Gap of a frustration-free condensate with 4 modes

N bosons with annihilators a, b, c, d have the Hamiltonian H/N, where H = B₁†B₁ + B₂†B₂ + B₃†B₃ + B₄†B₄ + B₅†B₅ + B₆†B₆ + B₇†B₇ and
B₁ = a² − ab
B₂ = ac − d²
B₃ = b² − bd
B₄ = bc − bd
B₅ = bc − cd
B₆ = bd − c²
B₇ = cd − d²
Bound the least nonzero level Δ as N → ∞.

All bounds are rounded outwards (lower ones down, upper ones up). The percentage width comes from the printed bounds.

H is a sum of positive terms hᵢⱼ, one for each pair of particles. On monomials in the creation operators it acts by differentiation, and is an integer matrix. Two particles: H = [[2,−1], [−2,1]] on a²,ab; H = [[1,0,0,0,0,0,−2], [0,2,0,−1,0,0,0], [0,0,2,−1,0,−1,0], [0,−2,−1,3,−2,0,0], [0,0,0,−1,2,0,0], [0,0,−1,0,0,2,−2], [−1,0,0,0,0,−1,4]] on ac,b²,bc,bd,c²,cd,d²; and H = 0 on any other pair. So a pair term has norm at most 5.206.

Upper bounds. A condensate φ on which every B vanishes has zero energy. Move one boson to an eigenvector of the weighted sum of ∇B∇Bᵀ/|φ|². That state is an eigenstate of H/N up to an error of order 1/√N, so each nonzero eigenvalue x is at least Δ. For example, by amplitudes a:b:c:d,
1:1:1:1 has [[2,−1,1,−2], [−1,4,−2,−1], [1,−2,7,−6], [−2,−1,−6,9]]/4, x(16x³ − 88x² + 120x − 41) = 0, so Δ ≤ 0.5236.

Lower bounds. H² sums products of pair terms that coincide (≥ 0), share one particle (T) or are disjoint (R ≥ 0). If T + tR ≥ κH for n particles and some fixed t, averaging over the n-subsets of N particles gives T + tR(n − 3)/(N − 3) ≥ κH(N − 2)/(n − 2). For large N the left side is at most H², so Δ ≥ κ/(n − 2).

Lower bounds on Δ as n grows. Knabe's version uses only the n-particle gap ε and the pair term's norm, and the other columns are κ/(n − 2):
n | largest matrix | gap ε of H ≥ | Knabe (ε − 5.206)/(n − 2) | t = 0 | t = 1 | t = 100 | seconds
3 | 20 | 0.3891 | none | fails (≈ −2.4) | fails (≈ −2.4) | fails (≈ −2.4) | 0.02
4 | 35 | 0.8844 | none | fails (≈ −1.1) | fails (≈ −0.68) | 0.00927 | 0.03
5 | 56 | 1.385 | none | fails (≈ −0.55) | fails (≈ −0.32) | 0.472 | 0.03
7 | 120 | 2.408 | none | fails (≈ −0.22) | fails (≈ −0.015) | 0.504 | 0.07
10 | 286 | 3.978 | none | fails (≈ −0.026) | 0.176 | 0.513 | 0.4

So 0.513 ≤ Δ ≤ 0.5236, a width of 2.0% of the upper bound. A worst state (uncertified) at n = 10, t = 100 has mean composition 29:23:25:23%, against 25:25:25:25% for the best condensate above.